E⊗e Jahn–Teller model with spin–orbit splitting: third level of a sector

A doublet (σz = ±1, σ₊ = σ₋† = |↑⟩⟨↓|) couples to the two circular components a and b of an untruncated vibration. In units of a's quantum,
H = a†a + b†b + 0.1σz + 0.2(aσ₊ + a†σ₋) + 0.2(b†σ₊ + bσ₋).
Enclose the third-lowest eigenvalue E among the states that H connects to |0,0,↑⟩ (no quanta in a, none in b).

Bounds are rounded outwards (lower ones down, upper ones up). Gaps and percentage errors come from the printed numbers.

bσ₋ annihilates |0,0,↑⟩, and a†σ₋ and b†σ₊ alternately generate |0,0,↑⟩, |1,0,↓⟩, |1,1,↑⟩, |2,1,↓⟩, |2,2,↑⟩, …. In this chain d(n) = ⟨n|H|n⟩ and β(n) = ⟨n−1|H|n⟩², counting sites from 0.
|j,j,↑⟩: d(2j) = j + j + 0.1 = 2j + 0.1, β(2j) = 0.04j.
|j+1,j,↓⟩: d(2j+1) = (j+1) + j − 0.1 = 2j + 0.9, β(2j+1) = 0.04(j+1).
Thus d = 0.1, 0.9, 2.1, 2.9, 4.1, 4.9, 6.1, 6.9, … and β = 0, 0.04, 0.04, 0.08, 0.08, 0.12, 0.12, 0.16, ….

For any weight q > 0, a link can lower the energy by at most qψ(n)² + (β/q)ψ(n−1)², by a completed square. So H ≥ diag R, with R(n) = d(n) − q(n) − β(n+1)/q(n+1) and q(0) = 0. For the tail, q(2j) = 0.8j and q(2j+1) = 0.4(j+1) give
R(2j) = 2j + 0.1 − 0.8j − 0.1 = 1.2j,
R(2j+1) = 2j + 0.9 − 0.4(j+1) − 0.05 = 1.6j + 0.45.
Beyond site 5, R(n) ≥ R(6) = 3.6 ≥ x = 2.037, so there the pivots of H − x, eliminated inwards by p(n) = d(n) − x − β(n+1)/p(n+1), are at least q(n). From q(6) = 2.4, rounding down:
p(5): 2.863 − 0.12/2.4 → 2.813
p(4): 2.063 − 0.12/2.813 → 2.02
p(3): 0.863 − 0.08/2.02 → 0.823
p(2): 0.063 − 0.08/0.823 → −0.035
p(1): −1.137 + 0.04/0.035 → 0.005
p(0): −1.937 − 0.04/0.005 → −9.937
With two negative pivots, Sylvester's law of inertia allows at most two levels below x, so E ≥ 2.037.

Cutting the chain after site 5 can only raise each level (Ritz). At x = 2.039, rounding up:
p(5): 2.861 → 2.861
p(4): 2.061 − 0.12/2.861 → 2.02
p(3): 0.861 − 0.08/2.02 → 0.822
p(2): 0.061 − 0.08/0.822 → −0.036
p(1): −1.139 + 0.04/0.036 → −0.027
p(0): −1.939 + 0.04/0.027 → −0.457
Three are negative, so E < 2.039.

Likewise, with more digits and enough sites to converge, for levels 1 to 4:
level | uncoupled | lower | upper
1 | 0.1 | 0.0517 | 0.0518
2 | 0.9 | 0.9141 | 0.9142
3 | 2.1 | 2.0384 | 2.0385
4 | 2.9 | 2.9270 | 2.9271
Levels 1 and 2 stay at least 0.862 apart.

Levels 2 to 4 have the mean spacing D ≈ 1.01. Each row is a separate certificate, whose pivots keep more digits than the worked ones.
last site kept | lower (pivots) | upper (chain cut there) | gap/D | time
2 | 2.035 | 2.133 | 0.097 | 2 ms
3 | 2.0373 | 2.0424 | 0.0050 | 3 ms
4 | 2.03833 | 2.03854 | 2.1e-4 | 3 ms
5 | 2.0384512 | 2.0384528 | 1.6e-6 | 3 ms
6 | 2.038451882 | 2.038451906 | 2.4e-8 | 4 ms

The uncertified eigenvector's largest weights are 86.7% on |1,1,↑⟩, 10.3% on |2,1,↓⟩ and 2.8% on |1,0,↓⟩, with ⟨a†a⟩ ≈ 1.10, ⟨b†b⟩ ≈ 0.974 and ⟨σz⟩ ≈ 0.739. Second-order perturbation theory about site 2 gives 2.1 + 0.04/1.2 − 0.08/0.8 ≈ 2.0333, which is too low by 0.51% of D.